Electron capture from hydrogen (n = 2) into C⁵⁺ (n = 9)

An electron in ℝ³ has H = −½Δ − 6/r_A − 1/r_B in atomic units, with A and B fixed R apart. In ξ = (r_A+r_B)/R and η = (r_B−r_A)/R, the level 10mσ of CH⁶⁺ has axial angular momentum m = 0, no node in ξ and 9 nodes in η, and 11nσ has one more in η (the names are those of the united atom). How close do their energies E come for 40 ≤ R ≤ 60?

Bounds are rounded outwards (lower ones down, upper ones up). Percentages and the tables' bounds on the gap come from the printed numbers.

A's n = 9 parabolic state with n₁ = 0, n₂ = 8 has E ≈ −2/9 − 1/R − 18/R² − 342/R³, and B's n = 2 state with n₂ = 1 has E ≈ −1/8 − 6/R − 18/R² − 36/R³. To order 1/R these uncertified curves meet at 5/(7/72) = 51.4, and with all their terms at 50.2. Their combinations have 8 + 1 = 9 or 10 nodes in η.

With E = −2p²/R², 2r_Ar_B(H−E) is the sum of X = −∂(ξ²−1)∂ + p²(ξ²−1) − 7Rξ on ξ > 1 and Y = −∂(1−η²)∂ + p²(1−η²) − 5Rη on |η| < 1. Both levels use X's lowest eigenvalue α, with Y's tenth or eleventh β. Those never coincide, so 10mσ and 11nσ can't cross. As α + β grows with p and vanishes at a level, the level is above a trial energy exactly when α + β > 0 there. On Laguerre and Legendre series, X and Y are diagonal plus a sum of squares. Dropping the squares beyond a cut gives exact floors under α and β, and zeroing the coefficients beyond it gives ceilings.
At R = 49.35 and p = 17.62, 10mσ has α ≤ −320.44 and β ≤ 320.21, so α + β ≤ −0.23, and 11nσ has α ≥ −320.45 and β ≥ 320.51, so α + β ≥ 0.06. In Y, 310.5(1−η²) − 246.8η crests at η = −0.40 with the value 359.5, 39.3 above 10mσ's β ≈ 320.2, so the electron has to tunnel from B to A.

At 49.35, cuts at N Laguerre and L Legendre terms give:
N | L | 10mσ | 11nσ | apart by at least | time
2 | 18 | [−0.670, −0.252] | [−0.623, −0.218] | overlap | 20 ms
2 | 20 | [−0.512, −0.254] | [−0.458, −0.230] | overlap | 20 ms
2 | 23 | [−0.324, −0.254] | [−0.272, −0.247] | overlap | 20 ms
3 | 26 | [−0.2577, −0.2551] | [−0.2552, −0.2543] | overlap | 20 ms
3 | 29 | [−0.25540, −0.25530] | [−0.25494, −0.25483] | 0.00036 | 30 ms
4 | 32 | [−0.255311, −0.255309] | [−0.254841, −0.254839] | 0.000468 | 20 ms

From 40 to 60 the two trade places. The last column has each one's probability (uncertified) of being on B's side of the crest in Y's potential.
R | 10mσ | 11nσ | gap ≤ | on B
40 | [−0.290, −0.289] | [−0.271, −0.270] | 0.020 | 0.95, 0.08
48.5 | [−0.2577, −0.2576] | [−0.2561, −0.2560] | 0.0017 | 0.96, 0.04
49.1 | [−0.25591, −0.25590] | [−0.25525, −0.25524] | 0.00067 | 0.81, 0.19
49.35 | [−0.2553095, −0.2553094] | [−0.2548397, −0.2548396] | 0.000470 | 0.48, 0.52
49.6 | [−0.25489, −0.25488] | [−0.25427, −0.25426] | 0.00063 | 0.14, 0.86
50 | [−0.2544, −0.2543] | [−0.2533, −0.2532] | 0.0012 | 0.03, 0.97
60 | [−0.247, −0.246] | [−0.231, −0.230] | 0.017 | <0.01, >0.99

A table says nothing between its rows, but the product RE falls as R grows, by the virial theorem. So on a stretch [x, y] the gap is at least (y × 11nσ's floor at y − x × 10mσ's ceiling at x)/y. For instance,
on [56.5, 60], (56.5×0.248 − 60×0.231)/60 ≥ 0.00253;
on [54.2, 56.5], (54.2×0.25 − 56.5×0.238)/56.5 ≥ 0.00182;
on [52.7, 54.2], (52.7×0.2516 − 54.2×0.2426)/54.2 ≥ 0.00203;
on [49.375, 49.417], (49.375×0.25525 − 49.417×0.25471)/49.417 ≥ 0.000323;
on [49.333, 49.375], (49.333×0.25534 − 49.375×0.25479)/49.375 ≥ 0.000332;
on [49.289, 49.333], (49.289×0.25543 − 49.333×0.25488)/49.333 ≥ 0.000322;
on [42.8, 45.2], (42.8×0.2771 − 45.2×0.2606)/45.2 ≥ 0.00178;
on [40, 42.8], (40×0.289 − 42.8×0.265)/42.8 ≥ 0.00509.
29 stretches prove a gap of at least 0.000300, 50 stretches (2.1 s) prove 0.000430, and 89 stretches (2.7 s) prove 0.000460. So the least gap is in [0.000460, 0.000470], which fixes it to 2.2%; its top end is 0.38% of hydrogen's n = 2 binding energy.

The slopes of the two series differ by 5/R² − 918/R⁴ = 0.00189 at R = 49.4. With that, Landau–Zener theory (no bound) gives even odds of capture in one passage at the radial speed π(0.000470)²/(2 ln 2 × 0.00189) = 0.00026.